Ground state of a quantum tree with six Dirichlet ends

The wires are AB, BC, CD, CE, DF, FG, GH, GJ, HI, IK, IL, LM, LN, AO, AO, BO, DO, FO, HO of length 1. On each, the Hamiltonian is −d²/dx². At an end marked O, ψ = 0. At the vertices A to N, ψ is continuous and its outgoing slopes add up to zero. Bound the lowest level λ₁.

Bounds are rounded outwards (lower ones down, upper ones up), and the tabulated energies are rounded up. Gaps come from the printed bounds.

The total length is 19, and cutting CE, GJ, HI, IK, IL, LM or LN would isolate a part from O, so rearrangement onto an interval with one free end gives λ₁ ≥ π²/1444 ≥ 0.00683.

The torsion function w solves −w″ = 1. Its vertex values, named after the vertices, obey Σ(own − neighbour's)/ℓ = Σℓ/2, summed over a vertex's wires, of lengths ℓ:

6A − 2B = 3
−2A + 6B − 2C = 3
−2B + 6C − 2D − 2E = 3
−2C + 6D − 2F = 3
−2C + 2E = 1
−2D + 6F − 2G = 3
−2F + 6G − 2H − 2J = 3
−2G + 6H − 2I = 3
−2H + 6I − 2K − 2L = 3
−2G + 2J = 1
−2I + 2K = 1
−2I + 6L − 2M − 2N = 3
−2L + 2M = 1
−2L + 2N = 1

So (A, B, C, D, E, F, G, H, I, J, K, L, M, N) = (208, 357, 596, 479, 685, 574, 976, 1022, 1823, 1065, 1912, 2268, 2357, 2357)/178.

wire | ℓ | w, with x from the first end | maximum | ∫w | ∫w²
AB | 1 | 104/89 + 119x/89 − x²/2 | 2.006 at B | 1.670 | 2.85
BC | 1 | 357/178 + 164x/89 − x²/2 | 3.348 at C | 2.760 | 7.77
CD | 1 | 298/89 − 14x/89 − x²/2 | 3.348 at C | 3.103 | 9.67
CE | 1 | 298/89 + x − x²/2 | 3.848 at E | 3.682 | 13.58
DF | 1 | 479/178 + 92x/89 − x²/2 | 3.225 at F | 3.041 | 9.27
FG | 1 | 287/89 + 491x/178 − x²/2 | 5.483 at G | 4.437 | 20.12
GH | 1 | 488/89 + 135x/178 − x²/2 | 5.771 at x = 135/178 | 5.696 | 32.45
GJ | 1 | 488/89 + x − x²/2 | 5.983 at J | 5.816 | 33.85
HI | 1 | 511/89 + 5x − x²/2 | 10.24 at I | 8.075 | 66.89
IK | 1 | 1823/178 + x − x²/2 | 10.74 at K | 10.575 | 111.85
IL | 1 | 1823/178 + 3x − x²/2 | 12.74 at L | 11.575 | 134.50
LM | 1 | 1134/89 + x − x²/2 | 13.242 at M | 13.075 | 170.98
LN | 1 | 1134/89 + x − x²/2 | 13.242 at N | 13.075 | 170.98
AO | 1 | 104/89 − 119x/178 − x²/2 | 1.169 at A | 0.668 | 0.56
AO | 1 | 104/89 − 119x/178 − x²/2 | 1.169 at A | 0.668 | 0.56
BO | 1 | 357/178 − 134x/89 − x²/2 | 2.006 at B | 1.086 | 1.52
DO | 1 | 479/178 − 195x/89 − x²/2 | 2.691 at D | 1.429 | 2.65
FO | 1 | 287/89 − 485x/178 − x²/2 | 3.225 at F | 1.696 | 3.74
HO | 1 | 511/89 − 933x/178 − x²/2 | 5.742 at H | 2.954 | 11.48

For a positive function, the least value of −w″/w is a lower bound (Barta), so λ₁ ≥ 1/max w ≥ 0.07551. As a trial state, w gives λ₁ ≤ ∫w/∫w² ≈ 95.08/805.3, at most 0.1181.

Grounding one more vertex (ψ = 0 there) gives a lowest level of at most λ₂. The new torsion function peaks at 13.22 for A, 382/29 for B, 235/18 for C, 90/7 for D, 13.15 for E, 73/6 for F, 21/2 for G, 15/2 for H, 3.581 for I, 11.83 for J, 6.442 for K, 3.881 for L, 4.610 for M and 4.610 for N. With I grounded it has A = 697/614, B = 585/307, C = 946/307, D = 693/307, E = 2199/614, F = 1345/614, G = 864/307, H = 883/614, J = 2035/614, K = 1/2, L = 5/2, M = 3, N = 3 and peaks at E, so Barta gives λ₂ ≥ 0.279.

With more digits, the energy of w is 95.0805/805.253 ≈ 0.1180753, and its variance is 19/805.253 − 0.1180753² ≈ 0.0096533. Temple's bound is 0.1180753 − 0.0096533/(0.279 − 0.1180753), so λ₁ ≥ 0.0580, no better than Barta's 0.07551. Each further step solves −v″ = w and replaces w by v. The table gives its energy and variance, and Temple's bound both with λ₂ ≥ 0.279 and with λ₂ ≥ 0.403, which an exact count of levels proves.

step | upper | variance | lower, with 0.279 | with 0.403 | smaller gap/upper | time so far
1 | 0.11808 | 0.0096533 | 0.0580 | 0.0841 | 29% | <1 ms
2 | 0.0997332 | 0.000352 | 0.09776 | 0.09857 | 1.2% | 3 ms
3 | 0.098666 | 2.06×10⁻⁵ | 0.098551 | 0.098598 | 0.069% | 6 ms
4 | 0.098602413 | 1.23×10⁻⁶ | 0.0985955 | 0.0985983 | 0.0042% | 9 ms